Contact forces on a line: energy bounds for ABCD with masses 1 : 6 : 3 : 1

Particles on a continuous line, at zero total momentum, have H = Σpᵢ²/2mᵢ − Σgᵢⱼ δ(xᵢ − xⱼ), with ħ = 1, masses m_A = 1, m_B = 6, m_C = 3 and m_D = 1, and couplings g_AB = 1, g_AC = 3, g_AD = 4, g_BC = 3, g_BD = 1 and g_CD = 4. Bound the bottom E of the spectrum of ABCD, and test its stability.

Bounds given as decimals are rounded outwards (lower ones down, upper ones up), and decimal values of ε down. Percentages come from the printed numbers.

Pairs. If the kinetic energy is shared out as Σaᵢⱼpᵢⱼ², with pᵢⱼ conjugate to xᵢ − xⱼ, each attractive pair contributes at least −g²/4a. With μ the reduced mass, the naive a = 1/(6μ) drops the pairs' overall motion, and Hall and Post's a = (mᵢ + mⱼ)/(2μΣm) does not. Their optimized version also mixes spectators' momenta into each pᵢⱼ (particles are numbered alphabetically). Percentages are gaps to the best upper bound, relative to its size.
The attractive pairs AB, AC, AD, BC, BD and CD get a = (7/36, 2/9, 1/3, 1/12, 7/36, 2/9) and E ≥ −9/7 − 81/8 − 12 − 27 − 9/7 − 18 = −3903/56 (107%), or a = (49/132, 8/33, 2/11, 9/44, 49/132, 8/33) and E ≥ −33/49 − 297/32 − 22 − 11 − 33/49 − 33/2 ≥ −60.13 (79%). With p₁₂ = (p₁ − p₂)/2 − (3/10)p₃ − (3/16)p₄, p₁₃ = (p₁ − p₃)/2 − (25/78)p₂ − (17/78)p₄, p₁₄ = (p₁ − p₄)/2 − (2/51)p₂ − (5/102)p₃, p₂₃ = (p₂ − p₃)/2 − (1/30)p₁ − (1/15)p₄, p₂₄ = (p₂ − p₄)/2 + (11/72)p₁ + (19/72)p₃ and p₃₄ = (p₃ − p₄)/2 + (3/17)p₁ + (21/68)p₂, the shares can be a = (0.1223, 0.3372, 0.5261, 0.2125, 0.1074, 0.4286), rounded down, and E ≥ −38.57 (15%).

Orderings. Cut space into the orderings of the particles, and split each contact's g into shares y and y′ for the two orderings that meet there. In one ordering, give the particles numbers u that step up by y from left to right. Completing the squares |∂ᵢΨ + 2mᵢuᵢΨ|², with Σmu shifted to 0, absorbs those shares and leaves the energy ε = −2[Σmu² − (Σmu)²/Σm], so E ≥ min ε. One choice is y = g/2. Another is Barta's, 2mᵢuᵢ = −∂ᵢ ln ψ for ψ = exp(−Σκᵢⱼ|xᵢ − xⱼ|) with κ = μg, and then ε is ψ's local energy. Mirror images are counted together.
Here κ = 6/7 (AB), 9/4 (AC), 2 (AD), 6 (BC), 6/7 (BD) and 3 (CD).
ordering | ε for y = g/2 | 2mu from ψ | its ε
ABCD | −311/11 | −143/28, −6, 21/4, 41/7 | −37.79
ABDC | −311/11 | −143/28, −6, −1/7, 45/4 | −37.15
ACBD | −254/11 | −143/28, −27/4, 6, 41/7 | −40.79
ACDB | −482/11 | −143/28, −27/4, 29/7, 54/7 | −34.18
ADBC | −287/11 | −143/28, −13/7, −30/7, 45/4 | −37.40
ADCB | −719/11 | −143/28, −13/7, −3/4, 54/7 | −19.82
BACD | −401/11 | −54/7, −95/28, 21/4, 41/7 | −32.47
BADC | −85 | −54/7, −95/28, −1/7, 45/4 | −31.82
BCAD | −584/11 | −54/7, 3/4, 31/28, 41/7 | −22.82
BDAC | −749/11 | −54/7, −29/7, 17/28, 45/4 | −34.82
CABD | −203/11 | −45/4, −17/28, 6, 41/7 | −41.44
CBAD | −287/11 | −45/4, 30/7, 31/28, 41/7 | −40.40
Halving is limited by BADC, where u = (0, 1/2, 5/2, 9/2) and E ≥ −2[269/4 − (33/2)²/11] = −85 (153%). Barta's choice is limited by CABD, and gives E ≥ −41.44 (23%).

Best shares. Maximizing min ε, with y + y′ ≥ g at each contact, is a convex problem, whose solution is rounded here. The last column compares its multipliers with the orderings' probabilities in the best one-term trial state, each rounded so that they add up to 1.
ordering | y | ε | probability
ABCD | 1.658, 1.42, 1.954 | −33.88 | 0.136 / 0.125
ABDC | 1.827, 0.276, 2.046 | −33.85 | 0.070 / 0.066
ACBD | 1.392, 1.58, 1.914 | −33.86 | 0.133 / 0.115
ACDB | 1.638, 2.736, −0.914 | −33.87 | 0.074 / 0.077
ADBC | 1.753, 0.724, 1.901 | −33.87 | 0.101 / 0.096
ADCB | 1.669, 1.264, 1.099 | −33.85 | 0.096 / 0.121
BACD | −0.658, 2.251, 2.23 | −33.85 | 0.069 / 0.075
BADC | −0.827, 1.726, 1.77 | −33.86 | 0.037 / 0.040
BCAD | 1.132, 0.749, 2.331 | −33.88 | 0.090 / 0.109
BDAC | −1.052, 2.274, 1.362 | −33.86 | 0.036 / 0.036
CABD | 1.608, 0.616, 2.052 | −33.88 | 0.062 / 0.054
CBAD | 1.868, 0.384, 2.247 | −33.86 | 0.096 / 0.086
So E ≥ −33.88, and with six decimals in y, E ≥ −33.87 (0.74%, 0.09 s).

Upper bounds. The state exp(−Σ c × gap between neighbours) is continuous if each rate c depends only on the two groups that the gap separates, and an ordering then has weight Π1/c, as does its mirror image.
Barta's ψ has c = 143/28 (A|BCD), 54/7 (B|ACD), 45/4 (C|ABD), 41/7 (D|ABC), 311/28 (AB|CD), 83/7 (AC|BD) and 195/28 (AD|BC), and the weighted mean of its unrounded ε gives E ≤ −33.08. Rates (5.2, 8.7, 11, 5.8, 11, 12, 7.6) give −33.39, and a sum of six such terms gives −33.62 (7.0 s).

Result. The same method bounds the fragments, whose energies are the break-up thresholds. For the whole cluster, −33.87 ≤ E ≤ −33.62. The thresholds obey E(BCD) ≥ −18.11, E(ACD) ≥ −17.88, E(ABC) ≥ −14.92 and E(BC) + E(AD) ≥ −13.00, and the rest are no lower than the last, so ABCD is stable by at least 15.